Is the CCSD density matrix that of any state? Cis-hex-3-ene-1,5-diyne (C₆H₄) with its C2–C3–C4–C5 dihedral at 90°, (6e, 6o)

The model geometry is planar C2v, with these bond lengths in Å: C1–C2, C5–C6 1.20; C2–C3, C4–C5 1.41; C3–C4 1.33; C1–H1, C6–H4 1.05; C3–H2, C4–H3 1.09. Angles: C2–C1–H1 180°, C1–C2–C3 180°, C4–C5–C6 180°, C5–C6–H4 180°, H2–C3–C4 121°, C2–C3–C4 124°. Dihedral: C2–C3–C4–C5 0°. From there the two halves turn rigidly about C3–C4, until the dihedral C2–C3–C4–C5 is 90°. H is the Coulomb Hamiltonian of 6 electrons in the 6 natural orbitals of a ¹A CASSCF/6-31G solution, with 17 inner orbitals (9 a, 8 b) kept full. This finite model is defined by its integrals in double precision, and its lower bounds say nothing about the continuum.

Orbitals (C2 labels; main atomic weights):
1 (a): π(C–C); C2/C5 2p 51%, C1/C6 2p 38%
2 (b): π(C–C); C2/C5 2p 50%, C1/C6 2p 38%
3 (a), 4 (b): nonbonding; C3/C4 2p 71%, C1/C6 2p 23%
5 (a): π*(C–C); C2/C5 2p 49%, C1/C6 2p 39%
6 (b): π*(C–C); C2/C5 2p 50%, C1/C6 2p 38%

The determinant Φ with occupations |222000⟩ lies at −229.1280 hartree. E is H's lowest singlet eigenvalue, in millihartree (mEh) from there, and −E will be called the correlation energy. Which positivity conditions do the CCSD moments break, and does that take the CCSD energy below E?

Energy bounds are rounded outwards (lower ones down, upper ones up), and the Hartree–Fock, MP2, CCSD and CCSD(T) energies towards E. The bounds' gaps, and the percentages that follow, come from the printed numbers.

⟨H⟩ is linear in the one- and two-electron density matrices (the moments), so its minimum under conditions that every state obeys is a lower bound, here certified in interval arithmetic. The minimizing moments are called the optimum. With annihilators a, occupations n = a†a and their total N, ⟨B†B⟩ ≥ 0 for any linear combination B of monomials aa (D), a†a† (Q) or a†a (G). For aaa (T1) or a†aa (T2), the three-electron terms cancel in ⟨B†B + BB†⟩ ≥ 0. The moments are spin-invariant, and obey the sum rules ⟨X(N − 6)⟩ = ⟨XS_z⟩ = 0 for X = 1 or a†a.

Full CI (92 ¹A functions) gives a state Ψ with the leading weights |222000⟩ 0.452, |220200⟩ 0.452, |211110⟩ 0.028, |121101⟩ 0.027, |112011⟩ 0.0082, |110211⟩ 0.0082. Ψ proves E ≤ −152.610 and is numerically exact, so a lower bound's gap to that is its own slack. MP2, CCSD (iterated from the CISD amplitudes) and CCSD(T) are floating-point values for the same H, on the restricted Hartree–Fock solution that Φ relaxes to. Its HOMO–LUMO gap is 0.24 hartree. In mEh from Φ, it lies at −0.755, MP2 at −48.405, CCSD at −155.015 and CCSD(T) at −157.568.

The CCSD moments are symmetrized matrix elements between its left (Λ) and right states. They obey the sum rules and give its energy, but since the two states differ, squares need not be positive. Like the optima, they are uncertified. In this selection, n with no arrow counts both spins, and S is an orbital's spin.
rounded mean of | Ψ | CCSD | DQG+T1+T2 | DQG
n₁ | 1.933 | 1.921 | 1.933 | 1.928
n₂ | 1.931 | 1.919 | 1.931 | 1.926
n₃ | 1.001 | 0.947 | 1.001 | 1.002
n₄ | 1.000 | 1.053 | 1.000 | 1.002
n₅ | 0.068 | 0.081 | 0.068 | 0.072
n₆ | 0.067 | 0.079 | 0.067 | 0.070
a†₄↑a†₄↓a₃↓a₃↑ | −0.469 | −0.462 | −0.469 | −0.456
a†₅↑a†₅↓a₂↓a₂↑ | −0.074 | −0.090 | −0.073 | −0.077
a†₆↑a†₆↓a₁↓a₁↑ | −0.072 | −0.088 | −0.072 | −0.079
S₃·S₅ | −0.016 | −0.021 | −0.016 | −0.013
S₂·S₄ | −0.016 | −0.021 | −0.016 | −0.015

An eigenvalue is the least value of a condition's mean square over B with coefficients of norm 1. For the CCSD moments:
condition | eigenvalue | its operator B
D | −0.0075 | 0.49 a₃↓a₃↑ − 0.47 a₆↓a₄↑ + 0.47 a₆↑a₄↓ + 0.45 a₄↓a₄↑ − 0.23 a₅↓a₅↑ + …
Q | −0.0077 | 0.49 a†₁↑a†₃↓ − 0.49 a†₁↓a†₃↑ + 0.47 a†₄↑a†₄↓ + 0.42 a†₃↑a†₃↓ − 0.21 a†₂↑a†₂↓ + …
G | −0.0073 | 0.47 a†₂↑a₅↑ − 0.47 a†₂↓a₅↓ + 0.45 a†₁↑a₆↑ − 0.45 a†₁↓a₆↓ + 0.24 a†₃↑a₄↑ + …
T1 | −0.0087 | 0.69 a₃↓a₃↑a₂↑ + 0.65 a₄↓a₄↑a₂↑ + 0.17 a₆↑a₄↓a₂↑ − 0.15 a₆↓a₄↑a₂↑ + …
T2 | −0.025 | 0.58 a†₃↓a₄↓a₄↑ − 0.42 n₄↑a₃↑ − 0.42 n₄↓a₃↑ + 0.32 n₃↓a₃↑ − 0.19 n₅↓a₃↑ + …

CCSD violates D, for example on orbitals 3, 4 [nonbonding]. Take B₁ = a₄↓a₄↑ and B₂ = a₃↓a₃↑.
rounded mean of | Ψ | CCSD
B₁†B₁ = n₄↑n₄↓ | 0.470 | 0.484
B₂†B₂ = n₃↑n₃↓ | 0.471 | 0.431
B₁†B₂ = a†₄↑a†₄↓a₃↓a₃↑ | −0.469 | −0.462
In the last column the cross term's size exceeds the Cauchy–Schwarz limit √(0.484×0.431) = 0.457. For B = B₁ + B₂, ⟨B†B⟩ = 0.484 + 0.431 − 2×0.462 = −0.009, against 0.003 in Ψ.

CCSD violates Q, for example on orbitals 3, 4 [nonbonding]. Take B₁ = a†₃↑a†₃↓ and B₂ = a†₄↑a†₄↓.
rounded mean of | Ψ | CCSD
B₁†B₁ = (1−n₃↑)(1−n₃↓) = 1 − n₃↑ − n₃↓ + n₃↑n₃↓ | 0.470 | 0.484
B₂†B₂ = (1−n₄↑)(1−n₄↓) = 1 − n₄↑ − n₄↓ + n₄↑n₄↓ | 0.470 | 0.431
B₁†B₂ = a₃↓a₃↑a†₄↑a†₄↓ = a†₄↑a†₄↓a₃↓a₃↑ | −0.469 | −0.462
In the last column the cross term's size exceeds the Cauchy–Schwarz limit √(0.484×0.431) = 0.457. For B = B₁ + B₂, ⟨B†B⟩ = 0.484 + 0.431 − 2×0.462 = −0.009, against 0.002 in Ψ.

CCSD violates G, for example on orbitals 1 [π(C–C)], 3, 4 [nonbonding] and 6 [π*(C–C)]. Take B₁ = a†₄↑a₁↑, B₂ = a†₄↓a₁↓ and B₃ = a†₃↑a₆↑.
rounded mean of | Ψ | CCSD
B₁†B₁ = n₁↑(1−n₄↑) = n₁↑ − n₁↑n₄↑ | 0.4881 | 0.4512
B₂†B₂ = n₁↓(1−n₄↓) = n₁↓ − n₁↓n₄↓ | 0.4881 | 0.4512
B₃†B₃ = (1−n₃↑)n₆↑ = n₆↑ − n₃↑n₆↑ | 0.0214 | 0.0172
B₁†B₂ = a†₁↑a₄↑a†₄↓a₁↓ = −a†₁↑a†₄↓a₄↑a₁↓ | 0.0090 | 0.0132
B₁†B₃ = a†₁↑a₄↑a†₃↑a₆↑ = a†₁↑a†₃↑a₆↑a₄↑ | 0.0353 | 0.0419
B₂†B₃ = a†₁↓a₄↓a†₃↑a₆↑ = a†₁↓a†₃↑a₆↑a₄↓ | 0.0744 | 0.0878
For B = B₁ + 2B₂ − 9B₃, the last column gives ⟨B†B⟩ = 0.4512 + 4×0.4512 + 81×0.0172 + 4×0.0132 − 18×0.0419 − 36×0.0878 = −0.2130, against 0.8961 in Ψ.

CCSD violates T1, for example on orbitals 3, 4 [nonbonding] and 5 [π*(C–C)]. Take B₁ = a₅↑a₃↓a₃↑ and B₂ = a₅↑a₄↓a₄↑ (braces are anticommutators).
rounded mean of | Ψ | CCSD
{B₁†, B₁} = n₃↑n₃↓n₅↑ + (1−n₃↑)(1−n₃↓)(1−n₅↑) = 1 − n₃↑ − n₃↓ − n₅↑ + n₃↑n₃↓ + n₃↑n₅↑ + n₃↓n₅↑ | 0.469 | 0.502
{B₂†, B₂} = n₄↑n₄↓n₅↑ + (1−n₄↑)(1−n₄↓)(1−n₅↑) | 0.470 | 0.412
{B₁†, B₂} = [n₅↑ + (1−n₅↑)]a†₃↑a†₃↓a₄↓a₄↑ = a†₃↑a†₃↓a₄↓a₄↑ | −0.469 | −0.462
In the last column the cross term's size exceeds the Cauchy–Schwarz limit √(0.502×0.412) = 0.455. For B = B₁ + B₂, ⟨B†B + BB†⟩ = 0.502 + 0.412 − 2×0.462 = −0.010, against 0.001 in Ψ.

CCSD violates T2, for example on orbitals 2 [π(C–C)] and 3, 4 [nonbonding]. Take B₁ = a†₂↓a₃↓a₃↑ and B₂ = a†₂↓a₄↓a₄↑.
rounded mean of | Ψ | CCSD
{B₁†, B₁} = (1−n₂↓)n₃↑n₃↓ + n₂↓(1−n₃↑)(1−n₃↓) = n₂↓ − n₂↓n₃↑ − n₂↓n₃↓ + n₃↑n₃↓ | 0.470 | 0.503
{B₂†, B₂} = (1−n₂↓)n₄↑n₄↓ + n₂↓(1−n₄↑)(1−n₄↓) | 0.471 | 0.412
{B₁†, B₂} = [(1−n₂↓) + n₂↓]a†₃↑a†₃↓a₄↓a₄↑ = a†₃↑a†₃↓a₄↓a₄↑ | −0.469 | −0.462
In the last column the cross term's size exceeds the Cauchy–Schwarz limit √(0.503×0.412) = 0.455. For B = B₁ + B₂, ⟨B†B + BB†⟩ = 0.503 + 0.412 − 2×0.462 = −0.009, against 0.003 in Ψ.

The lower bounds L are:
conditions | L | gap over −E | seconds
DQ | −499.915 | 228% | 0.02
DQG | −157.919 | 3.5% | 0.04
DQG+T1 | −153.132 | 0.34% | 0.08
DQG+T1+T2 | −152.634 | 0.016% | 0.4
Each comes with an identity ⟨H⟩ − L = a sum of squares, which holds for any moments that obey the sum rules. Split by condition, the certificates found give, in mEh:
certificate | moments | D | Q | G | T1 | T2 | rounding | ⟨H⟩ − L
DQ | Ψ | 171.365 | 175.940 | – | – | – | 0.000 | 347.305
DQ | CCSD | 170.636 | 174.263 | – | – | – | 0.001 | 344.900
DQG | Ψ | 0.542 | 0.352 | 4.413 | – | – | 0.002 | 5.309
DQG | CCSD | −0.369 | −0.321 | 3.593 | – | – | 0.001 | 2.904
DQG+T1 | Ψ | 0.015 | 0.008 | 0.356 | 0.142 | – | 0.001 | 0.522
DQG+T1 | CCSD | −0.819 | −0.376 | −1.356 | 0.666 | – | 0.002 | −1.883
DQG+T1+T2 | Ψ | 0.000 | 0.000 | 0.007 | 0.000 | 0.015 | 0.002 | 0.024
DQG+T1+T2 | CCSD | −0.291 | −0.113 | −0.038 | −0.056 | −1.885 | 0.002 | −2.381

DQG+T1 already shows that CCSD is below E, and DQG+T1+T2 puts it at least 2.381 mEh below (about 1.6% of −E). The most negative term of the DQG+T1 certificate is from G. DQG+T1 already shows that CCSD(T) is below E, and DQG+T1+T2 puts it at least 4.934 mEh below (about 3.2% of −E). MP2 is at least 104.205 mEh above E (about 68% of −E).